The head of the 2 ← 0 band of ¹²⁸Te²H⁺

For the ³Σ⁻ state of ¹²⁸Te²H⁺, with electron spin ignored, let ρ = r/(1.673 Å) > 0 be the scaled bond length and z = 1 − 1/ρ. At rotational quantum number J, in cm⁻¹,

H_J = 3.037(−d²/dρ² + J(J + 1)/ρ²) + V, V = 185400z² − 93000z³ − 238000z⁴ − 273000z⁵ + 1200000z⁶.

The constant B = 3.037 belongs to the reduced mass 1.9829 u. V was fitted to CCSD(T)/def2-TZVPP energies from 1.35 to 2.35 Å (rms error 10 cm⁻¹ about its unrounded minimum) and made to keep a single well outside that range; the rounded numbers define H_J.

Its eigenvalues are E(v, J), v = 0, 1, …. The R branch has lines R(J) = E(2, J + 1) − E(0, J). Find a J at which they stop rising and turn back, and prove it. All claims are about this model, not about experiment.

Bounds, including derived ones, are rounded outwards (lower ones down, upper ones up). Widths come from the rounded bounds, not all of which are printed.

An uncertified grid solution has rotational constants B₀ = 3.0089 and B₂ = 2.8931. With m = J + 1 the lines are then near 2876.31 + 5.902m − 0.1158m², highest at J ≈ 24.48. The centrifugal term −4Dm³, with D = 3.037²/185400 = 4.97×10⁻⁵, moves this to 23.0, and the grid's own lines peak at J = 23. A proof needs opposite signs for

R(23) − R(22) = E(2, 24) − E(2, 23) − E(0, 23) + E(0, 22),
R(24) − R(23) = E(2, 25) − E(2, 24) − E(0, 24) + E(0, 23).

Upper bounds alone decide neither. Sharp lower bounds up to v = 2 need a rough one on v = 3. Sturm's theorem gives V ≥ 117000(z + 0.004)² − 6 on z < 1. This Kratzer potential has the exact levels 117000·1.004²·(1 − g/n²) − 6, with g = 117000/3.037 = 38524.8601 and n = v + ½ + √(g + (J + ½)²). Hence E(3, 22) ≥ 5541 (n = 201.062927), E(3, 23) ≥ 5671 (n = 201.179311), E(3, 24) ≥ 5806 (n = 201.300683) and E(3, 25) ≥ 5947 (n = 201.427032).

At J = 24, the 3 functions ρ^(240.6 + k) exp(−234ρ), k = 0, 1, 2, have Ritz values θ = 2532.38, 3957.46, 5340.24, rounded up. The residuals (H − θᵢ)φᵢ of the Ritz vectors have the Gram matrix

G ≈ [654.44, −236.56, 27.905; −236.56, 2643.0, −875.80; 27.905, −875.80, 6173.0].

The distances to 5806 are d = 3273.6, 1848.5, 465.76. Lehmann's lower bounds are the eigenvalues of the matrix form of Temple's formula,

θᵢδᵢⱼ − Gᵢⱼ/√(dᵢdⱼ) ≈ [2532.17, 0.10, −0.02; 0.10, 3956.02, 0.94; −0.02, 0.94, 5326.98],

namely E(0, 24) ≥ 2532.17, E(1, 24) ≥ 3956.02 and E(2, 24) ≥ 5326.98.

The table's first two rows take their upper bounds from ρ^240.6 to ρ^242.6, times exp(−234ρ), and each later row adds one power at either end. Widths of enclosures are relative to 2B = 6.074, the spacing of lines near the band's origin. Bounds that are not printed are kept to 6 decimals. Lehmann's times leave out optimizing the Kratzer potential and the exponents.

lower bounds | width of E(0, 24) | width of E(2, 24) | R(23) − R(22) | R(24) − R(23) | time
Kratzer | 2370% | 10800% | [−801, 802] | [−800, 801] | 300 ms
Lehmann, 3 functions | 3.5% | 218% | [−14, 15] | [−15, 14] | 20 ms
Lehmann, 5 functions | 0.0020% | 204% | [−13, 13] | [−13, 13] | 30 ms
Lehmann, 7 functions | 0.00015% | 0.28% | [0.060, 0.090] | [−0.214, −0.173] | 40 ms
Lehmann, 9 functions | 1.6×10⁻⁵% | 0.10% | [0.070, 0.083] | [−0.198, −0.184] | 40 ms
Lehmann, 11 functions | 1.6×10⁻⁵% | 0.00026% | [0.076811, 0.076844] | [−0.190637, −0.190600] | 40 ms

Both signs are first decided with 7 functions. The last row gives

J | E(0, J) | E(2, J + 1) | R(J)
22 | [2254.550918, 2254.550919] | [5202.650268, 5202.650283] | [2948.099349, 2948.099365]
23 | [2390.543503, 2390.543504] | [5338.719680, 5338.719696] | [2948.176176, 2948.176193]
24 | [2532.225744, 2532.225745] | [5480.211301, 5480.211320] | [2947.985556, 2947.985576]

So the R branch of ¹²⁸Te²H⁺ turns back at J = 23, about 71.9 cm⁻¹ above the band's origin. The rigid estimate 24.48 is 1 line too late, and the corrected one, 23.0, names the right line.

Gaps and ratios use the printed bounds unless stated. Intermediate decimals and uncertified values are each rounded from full precision, but the formula for the lines and both estimates of J use the printed constants.